A pseudospin-7/2 Bose gas with collision energies 0, 1, 0, 1: bounds for all particle numbers

N bosons share the 8 states of a pseudospin f = 7/2, such as the lowest Landau level of a sphere with 7 vortices. With n_F the number of pairs of total spin F = 1, 3, 5, 7,
H = n₃ + n₇.
Bound the ground-state energy E_N for every N, and the energy per pair e = lim 2E_N/N².

Bounds are rounded outwards (lower ones down, upper ones up). Gaps and percentages come from the printed numbers.

The energy per pair is linear in the fractions x_F of pairs with each F, and any condensate bounds it from above. In one Zeeman state the x_F are squared Clebsch–Gordan coefficients, and the energies are about 1 for |7/2⟩, 0.5385 for |5/2⟩, 0.7436 for |3/2⟩ and 0.5897 for |1/2⟩. The lowest has x = (0, 0, 6/13, 7/13). Among all superpositions of two Zeeman states, the following have the two lowest interior minima. The state √p |5/2⟩ + √(1 − p) |−3/2⟩ has (7/13) p² + (29/39) (1 − p)² + (10/39) p(1 − p), which is 73/195 ≤ 0.3744 at p = 3/5. The state √p |5/2⟩ + √(1 − p) |−5/2⟩ has (7/13) p² + (7/13) (1 − p)² + (17/39) p(1 − p), which is 59/156 ≤ 0.3783 at p = 1/2. A search over all 8 amplitudes finds nothing below the best of these, so e ≤ 0.3744, with x ≈ (0.13714, 0.06303, 0.48850, 0.31133).

For k = 1, …, 7, the rank-k multipole's square, N + 2 Σ R_k(F) n_F with the 6j symbol R_k(F) = 8{7/2 7/2 F; 7/2 7/2 k}, isn't negative. So G_k = Σ R_k(F) x_F ≥ −1/(N − 1), which tends to 0. Minimizing over the x_F under such conditions bounds e from below. Start from e ≥ 0 at x₁ = 1, and each time impose the violated one that gains most. Bounds come from the unrounded minima.
1. G₁ = (−59 x₁ − 39 x₃ − 3 x₅ + 49 x₇)/63 is −59/63 there. Imposing G₁ ≥ 0 gives e ≥ 0.0576, at x₅ = 49/52 and x₇ = 3/52. In its place, G₃ (which was −0.62) would give 0.0312, G₅ (which was −0.048) would give no gain and G₆ (which was −0.33) would give no gain.
2. G₂ = (85 x₁ + 5 x₃ − 55 x₅ + 49 x₇)/105 is −7/15 there. Imposing G₂ ≥ 0 gives e ≥ 0.2670, at x₁ = 7/36, x₅ = 7/13 and x₇ = 125/468.
3. G₃ = (−143 x₁ + 93 x₃ − 3 x₅ + 49 x₇)/231 is −7/99 there. Imposing G₃ ≥ 0 gives e ≥ 0.3717, at x₁ ≈ 0.146, x₃ ≈ 0.093, x₅ ≈ 0.482 and x₇ ≈ 0.279.
All 7 now hold. As Σ x_F = 1,
x₃ + x₇ = 29/78 + (35/52) G₂ + (77/52) G₃,
so for every N, (29/78) N(N − 1) − (28/13) N ≤ 2E_N ≤ (73/195) N(N − 1).

Unrounded, the best condensate has G₁ ≈ 0.051, G₂ ≈ 0.0034, G₃ ≈ 0.00017, G₄ ≈ 0.26, G₅ ≈ 0.17, G₆ ≈ 0.048, G₇ ≈ 0.13. With its energy rounded up to 0.3744, the excess of 0.0027 over 0.3717 comes from the certificate's terms (multiplier times value in the unrounded state), led by (35/52)·0.00343 for G₂ (86%) and (77/52)·0.000173 for G₃ (9%). The other 5% is rounding.

Any q of the bosons have at least the q-particle ground energy, so that energy per pair also bounds e. It can be taken for the plain H, or after subtracting the best multiples of the G_k.
q | levels | e ≥, plain | e ≥, with G_k | gap | time
2 | 4 | 0.0000 | 0.3717 | 1.1% | <1 ms
3 | 10 | 0.0781 | 0.3717 | 1.1% | 40 ms
4 | 24 | 0.1664 | 0.3717 | 1.1% | 60 ms
6 | 94 | 0.2460 | 0.3717 | 1.1% | 90 ms
8 | 289 | 0.2784 | 0.3717 | 1.1% | 0.2 s
Gaps are shares of 11/18 − 0.3744, the gain over the mean pair energy. So 0.3717 ≤ e ≤ 0.3744. With the energy capped at that upper bound, the linear program proves that the optimal condensate has 0.114 ≤ x₁ ≤ 0.148 and a spin per boson, √(15.75 G₁), of at most 1.59.

At finite N, the bounds on E_N are:
N | ≥ (same certificate) | ≥ (linear program at this N) | ≤ (diagonalization) | ≤ (condensate)
6 | −0.9 | 0.6 | 3.7 | 5.7
8 | 1.7 | 2.9 | 7.8 | 10.5
9 | 3.6 | 4.5 | 10.5 | 13.5
12 | 11.6 | 11.6 | 20.7 | 24.8
16 | 27.3 | 27.3 | 39.6 | 45.0